Weighted cluster bounds for the extended Hubbard model on the two-leg ladder at n = 7/8

Spin-½ electrons move on an infinite one-dimensional lattice with sites A and B in each cell. Each cell's bonds, with the far end's cell offset in brackets, are of two types:
  α (legs): A–A(1), B–B(1), with t = 1, V = 1
  β (rungs): A–B, with t = 0.7, V = 0.7
Each site has three bonds.

  H = Σ_bonds [−t T_ij + V n_i n_j] + Σ_sites U d_i,

with T_ij = Σ_σ (c†_iσ c_jσ + h.c.), n_i = n_i↑ + n_i↓ and d_i = n_i↑ n_i↓. Here U = 12. There are n = 7/8 electrons per site, or 7/4 per cell, and e is the ground-state energy per site. How well do clusters of 2 to 8 sites bound e from below?

Bounds are rounded outwards (lower ones down, upper ones up), and levels are rounded down unless marked “about”; a tiny safety margin can shift even round values. Unless stated otherwise, gaps and percentages come from the printed numbers.

Single bonds. Sharing each site's terms equally among its bonds writes H − μ Σ n_i, with μ = 3, as a sum of two-site operators h.
  α, 2 per cell: h = −T_12 + n_1 n_2 + 4(d_1 + d_2) − (n_1 + n_2). Its covalent and even ionic singlets form [[−1, −2], [−2, 2]]. With N = 0 to 4 electrons the lowest levels are 0, −2, −2, 2 and 8.
  β, 1 per cell: h = −0.7 T_12 + 0.7 n_1 n_2 + 4(d_1 + d_2) − (n_1 + n_2). Its covalent and even ionic singlets form [[−1.3, −1.4], [−1.4, 2]]. The levels are 0, −1.7, 0.35 − 0.05√1873 ≥ −1.8140, 1.7 and 6.8.
A cell has ⟨Σ n_i⟩ = 1.75, so e ≥ [2 × (−2) − 1.814 + 3 × 1.75]/2 = −0.2820.

Upper bounds come from trial states. Uncorrelated sites, filled at random so as to minimize just the on-site terms, have energy 1323/1280. A Hartree–Fock state in a quadrupled cell (local spins up to 0.48, a net spin of 0.16 per site, densities that differ by up to 0.34 on equivalent sites) gives e ≤ 0.6547. Matrix-product states of bond dimension 16, 40 and 100 give e ≤ 0.5530, 0.5244 and 0.5156. A gap is the distance from a lower bound to 0.5156, relative to the energy 1323/1280 − 0.5156 ≈ 0.5180 gained over the uncorrelated sites.

Anderson's clusters. Averaging a ground state over the lattice's symmetries keeps its energy and gives equivalent terms equal means. All sites are equivalent. So if a cluster operator h has the same total coefficient, for each type of term, as one cell of H − μ Σ n_i, then 2e − 1.75μ = ⟨h⟩, which is at least the lowest level λ of h over all sectors of particle number and Sᶻ. Each bound has its own best μ, and a cluster's means refer to a mixture of the lowest states of h with the right density. The table gives the lower bound on e when each total is shared equally, and when the shares are optimized. Sites are named by position, so B1 is site B of cell 1.
row | sites | shape | bonds | largest sector | equal weights | optimized | gap | seconds
(a) | A0 B0 A1 | path | 1α 1β | 9 | −0.1781 | 0.0067 | 98% | <0.1
(b) | A0 B0 A1 B1 | 4-ring | 2α 2β | 36 | 0.1545 | 0.1545 | 70% | <0.1
(c) | A0 A1 B1 A2 | star | 2α 1β | 36 | 0.0677 | 0.3015 | 41% | <0.1
(d) | A0 B0 A1 B1 A2 | 4-ring, one dangling site | 3α 2β | 100 | 0.2266 | 0.3466 | 33% | 0.2
(e) | A0 B0 A1 B1 A2 B2 | two 4-rings | 4α 3β | 400 | 0.3276 | 0.3784 | 26% | 0.3
(f) | A0 B0 A1 B1 A2 B2 A3 | two 4-rings, one dangling site | 5α 3β | 1225 | 0.3135 | 0.4074 | 21% | 3
(g) | A0 B0 A1 B1 A2 B2 A3 B3 | three 4-rings | 6α 4β | 4900 | 0.3530 | 0.4347 | 16% | 6
With equal weights (f) loses to some smaller cluster. Optimized, (e) with 6 sites beats every equal-weight row. At equal size, optimized (c) beats (b) despite having fewer bonds.

Number the sites as listed, from 1. Row (a) has bonds α 13, β 12. Its optimized weights, at μ = 3.97, round to
  h = −2 T_13 − 0.7 T_12 + 12.45 d_1 + 2 d_2 + 9.55 d_3 + 2 n_1 n_3 + 0.7 n_1 n_2 − 4.08 n_1 − 1.19 n_2 − 2.67 n_3.
With 0, 1, 2, … electrons the lowest levels are about 0.00, −5.57, −6.937, −6.932, −5.33, 4.10, 18.92. The proved minimum gives e ≥ [−6.9371 + 3.97 × 1.75]/2 = 0.0052. A separate certificate, not shown, has less rounded coefficients, and its own minimum over all particle numbers gives 0.0067.

Row (d) has bonds α 13 24 35, β 12 34. Its optimized weights, at μ = 4.4, round to
  h = −0.9 T_13 − 0.21 T_24 − 0.89 T_35 − 0.24 T_12 − 0.46 T_34 + 5.06 d_1 + 1.57 d_2 + 10.81 d_3 + 2.03 d_4 + 4.53 d_5 + 0.95 n_1 n_3 + 0.22 n_2 n_4 + 0.83 n_3 n_5 − 0.09 n_1 n_2 + 0.79 n_3 n_4 − 1.64 n_1 − 0.36 n_2 − 4.21 n_3 − 1.24 n_4 − 1.35 n_5.
The levels are about 0.00, −4.76, −6.16, −6.79, −7.006, −7.007, −5.63, −3.57, 0.18, 5.21, 17.20. The proved minimum gives e ≥ [−7.0075 + 4.4 × 1.75]/2 ≥ 0.3462. A separate certificate with less rounded coefficients gives 0.3466.

Row (e) has bonds α 13 24 35 46, β 12 34 56. Its optimized weights, at μ = 4.43, round to
  h = −2(T_13 + T_24 + T_35 + T_46)/4 − 0.3(T_12 + T_56)/2 − 0.4 T_34 + 11.11(d_1 + d_2 + d_5 + d_6)/4 + 12.89(d_3 + d_4)/2 + 2(n_1 n_3 + n_2 n_4 + n_3 n_5 + n_4 n_6)/4 − 0.79(n_1 n_2 + n_5 n_6)/2 + 1.49 n_3 n_4 − 2.11(n_1 + n_2 + n_5 + n_6)/4 − 6.75(n_3 + n_4)/2.
The levels are about 0.00, −3.93, −6.00, −6.43, −6.91, −6.995, −6.996, −4.92, −2.86, −0.41, 2.10, 8.55, 17.08. The proved minimum gives e ≥ [−6.9963 + 4.43 × 1.75]/2 = 0.3781. A separate certificate with less rounded coefficients gives 0.3784.

Row (g) has bonds α 13 24 35 46 57 68, β 12 34 56 78. In its certificate, at μ = 4.44, h is the sum over rows of the coefficient times the average of the operators.
operators | equal share | mean at equal shares (uncertified) | optimized coefficient, rounded
T_ij on α bonds, total −2:
  T_13, T_24, T_57, T_68 | 2/3 | 0.84 | −1.07
  T_35, T_46 | 1/3 | 0.66 | −0.93
T_ij on β bonds, total −0.7:
  T_12, T_78 | 1/2 | 0.15 | −0.22
  T_34, T_56 | 1/2 | 0.33 | −0.48
d_i, total 24:
  d_1, d_2, d_7, d_8 | 1/2 | 0.02 | 5.73
  d_3, d_4, d_5, d_6 | 1/2 | 0.03 | 18.27
n_i n_j on α bonds, total 2:
  n_1 n_3, n_2 n_4, n_5 n_7, n_6 n_8 | 2/3 | 0.71 | 0.84
  n_3 n_5, n_4 n_6 | 1/3 | 0.58 | 1.16
n_i n_j on β bonds, total 0.7:
  n_1 n_2, n_7 n_8 | 1/2 | 0.89 | −0.64
  n_3 n_4, n_5 n_6 | 1/2 | 0.60 | 1.34
n_i, total −8.88:
  n_1, n_2, n_7, n_8 | 1/2 | 0.95 | −0.51
  n_3, n_4, n_5, n_6 | 1/2 | 0.80 | −8.37
The levels are about 0.00, −2.83, −5.08, −6.07, −6.69, −6.76, −6.900, −6.901, −6.902, −5.77, −4.76, −3.63, −2.57, 1.17, 5.39, 10.93, 17.04. The proved minimum gives e ≥ [−6.9018 + 4.44 × 1.75]/2 = 0.4341. A separate certificate with less rounded coefficients gives 0.4347. Equal weights let ⟨n_1 n_2⟩ exceed ⟨n_3 n_4⟩ by 0.29, and the optimum brings both to about 0.75.

Reweighting (g) gains 0.0817, or 50% of its gap at equal weights. By the unrounded bounds of separate runs, reweighting only n_i n_j gives 47% of that gain, only n_i gives 45%, only T_ij gives 11% and only d_i gives under 1%. Reweighting all but n_i n_j gives 95%, all but n_i gives 92%, all but T_ij gives 84% and all but d_i gives 59%.

The gap 0.0809 of (g) splits among the terms of H by the difference of their uncertified means:
term | coefficient per site | mean in the bound | in the best trial state | part of the gap
T_ij on α bonds | −1 | 0.735 | 0.615 | 0.120
T_ij on β bonds | −0.35 | 0.235 | 0.246 | −0.004
d_i | 12 | 0.022 | 0.018 | −0.048
n_i n_j on α bonds | 1 | 0.721 | 0.733 | 0.012
n_i n_j on β bonds | 0.35 | 0.748 | 0.751 | 0.001

Result: 0.4347 ≤ e ≤ 0.5156, a gap of 16%. The lower bound comes from the separate certificate for row (g). The best mean-field energy found, 0.6547, is too high by 0.1391 to 0.2200.